A three-state model of the occupation of π₁₀ in hexafluorobenzene, bounded by hand

Hexafluorobenzene, C₆F₆, has the SMILES Fc1c(F)c(F)c(F)c(F)c1F, whose order numbers its heavy atoms. It is held planar, with these (y, z) in Å and their images under y → −y and z → −z: F1 (0, 2.73), C2 (0, 1.39), C3 (−1.21, 0.70), F4 (−2.36, 1.37). Take the Coulomb Hamiltonian Ĥ of 18 π electrons (72 more are frozen) in 11 orbitals: π₁² π₂² π₃² π₄² π₅² π₆² π₇² π₈² π₉² of Hartree–Fock (RHF) in 6-31G, and the lowest 2 of the 3 virtual π combinations closest to the STO-3G space. A is the occupation of π₁₀, the number of electrons in that orbital.

Keep only the RHF determinant Φ and the normalized parts π₈ π₉ → π₁₀ π₁₁ of ĤΦ and π₉² → π₁₀² of ĤΦ. In that order, rounding defines a finite model. With rows separated by semicolons, the energy above Φ's, in 0.01 Eh, is
H = [0, 10, 8; 10, 70, 0; 8, 0, 59],
and A = 0.1B, with
B = [0, 0, 0; 0, 10, 0; 0, 0, 20].
Enclose ⟨B⟩ in the lowest eigenvector ψ of H, whose eigenvalue is E₀. Bounds are rounded outwards.

The bounds on s² and 2sΔ, and the second proof's energy U, are rounded up before they are used. Widths and the percentage come from the printed numbers.

Without its first row and column, H has Gershgorin discs that start at 70 and 59. By interlacing, its second eigenvalue is at least β = 59. The discs of B give 0 ≤ B ≤ 20. A trial vector with mean energy U and variance σ² is within an angle of ψ whose sine s obeys s² ≤ σ²/(σ² + (β − U)²). If B has mean b and variance Δ² in it, splitting ψ along and across it gives b − 2sΔ − s²(b − 0) ≤ ⟨B⟩ ≤ b + 2sΔ + s²(20 − b).

Φ itself has U = b = 0, σ² = 10² + 8² = 164 and Δ² = 0. So s² ≤ 164/(164 + 59²) ≈ 0.0450, 2sΔ ≤ 0, and ⟨B⟩ lies in [0.00, 0.90].

First-order perturbation theory gives (1, −10/70, −8/59), and 20 times that rounds to v = (20, −3, −3). Then v·v = 418, Hv = (−54, −10, −17) and Bv = (0, −30, −60), so U = −999/418 ≈ −2.38995, σ² = 3305/418 − U² ≈ 2.1948, b = 270/418 ≈ 0.646 and Δ² = 4500/418 − b² ≈ 10.35. So s² ≤ 2.1948/(2.1948 + 61.39²) ≈ 0.000583, 2sΔ ≤ 0.156, and ⟨B⟩ lies in [0.48, 0.82].

Correcting each entry but the first by its residual over H_ii − U gives (20, −3 + 17.2/72.4, −3 + 24.2/61.4), and 5 times that rounds to v = (100, −14, −13). Then v·v = 10365, Hv = (−244, 20, 33) and Bv = (0, −140, −260), so U = −25109/10365 ≈ −2.4224795, σ² = 61025/10365 − U² ≈ 0.019196, b = 5340/10365 ≈ 0.515 and Δ² = 87200/10365 − b² ≈ 8.148. So s² ≤ 0.019196/(0.019196 + 61.422²) ≈ 5.09×10⁻⁶, 2sΔ ≤ 0.0129, and ⟨B⟩ lies in [0.502, 0.529].

Correcting each entry but the first by its residual over H_ii − U gives (100, −14 + 13.9/72.4, −13 − 1.5/61.4), and 5 times that rounds to v = (500, −69, −65). Then v·v = 258986, Hv = (−1210, 170, 165) and Bv = (0, −690, −1300), so U = −627455/258986 ≈ −2.422737136, σ² = 1520225/258986 − U² ≈ 0.00025666, b = 132110/258986 ≈ 0.510 and Δ² = 2166100/258986 − b² ≈ 8.104. So s² ≤ 0.00025666/(0.00025666 + 61.423²) ≈ 6.81×10⁻⁸, 2sΔ ≤ 0.00149, and ⟨B⟩ lies in [0.5086, 0.5116].

A second proof needs no gap. If H + λB − L is positive, its mean in ψ gives λ⟨B⟩ ≥ L − E₀ ≥ L − U, with U = −2.42273 from the last v. Each L is just under the lowest eigenvalue of H + λB, found numerically, at the best of 12 round λ of each sign. For λ = 0.01 and L = −2.41765 that matrix is [2.41765, 10, 8; 10, 72.51765, 0; 8, 0, 61.61765]. Eliminating from the last row up, exactly but shown rounded, leaves [1.378987, 10; 10, 72.51765], and finally 1.378987 − 10²/72.51765 ≈ 1×10⁻⁵. All pivots are positive, so ⟨B⟩ ≥ (−2.41765 + 2.42273)/0.01 = 0.508.

For λ = −0.01 and L = −2.42788 that matrix is [2.42788, 10, 8; 10, 72.32788, 0; 8, 0, 61.22788]. Eliminating from the last row up, exactly but shown rounded, leaves [1.382605, 10; 10, 72.32788], and finally 1.382605 − 10²/72.32788 ≈ 1×10⁻⁵. All pivots are positive, so ⟨B⟩ ≤ (−2.42788 + 2.42273)/(−0.01) = 0.515.

The first proof's best interval is 2.3 times narrower than the second's. Together they put ⟨B⟩ in [0.5086, 0.5116], and this model's ⟨A⟩ in [0.05086, 0.05116]. Diagonalization (uncertified) gives E₀ = −2.42274, a second eigenvalue of 59.9 against β = 59, and ⟨B⟩ = 0.512, of whose size the width is 0.59%. With all ¹Ag states of these orbitals, ⟨A⟩ would be 0.06; the bounds cover neither the truncation nor the rounding.